Exact dimer ground states of a spin-(½, ½, 3/2, 3/2) chain with two dimers per cell

Each cell n ∈ ℤ has spins aₙ, bₙ, cₙ and dₙ of lengths ½, ½, 3/2 and 3/2 (ħ = 1), in that order. With Tₙ = aₙ + bₙ and Uₙ = cₙ + dₙ,

H = D + λV, D = Σₙ [0.5 Tₙ² + 0.5 Uₙ²], V = Σₙ [cₙ·Tₙ − bₙ·Uₙ + bₙ₊₁·Uₙ].

Singlets on these dimers have energy 0. Bracket the range −λ₋ ≤ λ ≤ λ₊ in which no state is lower.

Bounds are rounded outwards (lower ones down, upper ones up), but values after ≈ are rounded to the nearest. Percentages come from the printed bounds.

If C is a spin, or a sum of spins, outside a dimer of total spin T, and has length at most ℓ, then −r T²/2 ≤ C·T ≤ ℓ T²/2, with r = 1 for ℓ = ½ and ℓ + 1 otherwise, the triplet being the worst case. H ≥ 0 as long as each dimer's term in D pays for its terms in λV.

For λ > 0, the terms of V, grouped by dimer, obey cₙ·Tₙ ≥ −(5/2) Tₙ²/2 and bₙ₊₁·Uₙ − bₙ·Uₙ ≥ −(1 + 1/2) Uₙ²/2, so λ₊ ≥ 2/5. H is also the sum of the translates of

0.475 T₁² + 0.025 T₂² + 0.5 U₁² + λ[c₁·T₁ − b₁·U₁ + b₂·U₁],

which on a₁…b₂ first turns negative at |λ| = 0.6284 for total spin 0, 0.6206 for 1, 0.7928 for 2 and 1.5389 for 3 (and no sooner for any other), so λ₊ ≥ 0.62.

Any state with ⟨λV⟩ < 0 wins once |λ| > ⟨D⟩/|⟨V⟩|. Trial states that gained little or nothing are left out. As a product state that repeats every two cells, couple a₁ + d₁ (spin 2) with c₁ to total spin ½, pointing up, so that ⟨a₁·c₁⟩ = −9/8, ⟨c₁·d₁⟩ = −27/8, ⟨aᶻ₁⟩ = 1/4, ⟨dᶻ₁⟩ = 3/4 and ⟨cᶻ₁⟩ = −1/2; likewise a₂ + d₂ with c₂, pointing down; point b₁ up and b₂ down. Per cell this has ⟨D⟩ = 5/4 and ⟨V⟩ = −13/8, so λ₊ ≤ 10/13 ≈ 0.7692. The best state of a finite run, with singlets elsewhere, gives λ₊ ≤ 0.7366 on a₁…b₂ (total spin 1) and 0.6878 on a₁…d₂ (1). Matrix-product states of bond dimension χ give λ₊ ≤ 1.4210/2.0979 ≤ 0.6774 (χ = 4), 1.2814/1.9967 ≤ 0.6418 (χ = 8) and 1.2235/1.9162 ≤ 0.6386 (χ = 16). Sharing each term among its copies in a cluster, equally or optimally, gives these lower bounds on λ₊:

best cluster tried of each length | equal shares | optimized | short of 0.6386 by | time
a₁…b₂ | 0.488 | 0.620 | 2.9% | 0.05 s
a₁…c₂ | 0.3999 | 0.623 | 2.4% | 0.1 s
a₁…d₂ | 0.556 | 0.625 | 2.1% | 0.9 s
a₁…a₃ | 0.556 | 0.625 | 2.1% | 5 s

So 0.625 ≤ λ₊ ≤ 0.6386. The lower bound comes from the row a₁…d₂, and the upper from the state with χ = 16, by separate certificates that are not printed.

For λ < 0, the terms of −V, grouped by dimer, obey −cₙ·Tₙ ≥ −(3/2) Tₙ²/2 and bₙ·Uₙ − bₙ₊₁·Uₙ ≥ −(1 + 1/2) Uₙ²/2, so λ₋ ≥ 2/3.

As a product state that repeats every cell, couple b₁ + c₁ (spin 2) with d₁ to total spin ½, pointing up, so that ⟨b₁·d₁⟩ = −9/8, ⟨c₁·d₁⟩ = −27/8, ⟨bᶻ₁⟩ = 1/4, ⟨cᶻ₁⟩ = 3/4 and ⟨dᶻ₁⟩ = −1/2; point a₁ up. Per cell this has ⟨D⟩ = 5/4 and ⟨V⟩ = 25/16, so λ₋ ≤ 4/5. Finite runs give λ₋ ≤ 0.7845 on a₁…d₁ (total spin 1), 0.7510 on a₁…b₂ (1) and 0.7273 on a₁…d₂ (1). Matrix-product states give λ₋ ≤ 0.9245/1.2753 ≤ 0.725 (χ = 8) and 0.9308/1.2927 ≤ 0.7201 (χ = 16). Clusters give these lower bounds on λ₋:

best cluster tried of each length | equal shares | optimized | short of 0.7201 by | time
a₁…b₂ | 0.494 | 0.701 | 2.7% | 0.05 s
a₁…c₂ | 0.666 | 0.701 | 2.7% | 0.1 s
a₁…d₂ | 0.653 | 0.706 | 2.0% | 1 s
a₁…a₃ | 0.653 | 0.706 | 2.0% | 5 s

So 0.706 ≤ λ₋ ≤ 0.7201. The lower bound comes from the row a₁…d₂, and the upper from the state with χ = 16, by separate certificates that are not printed.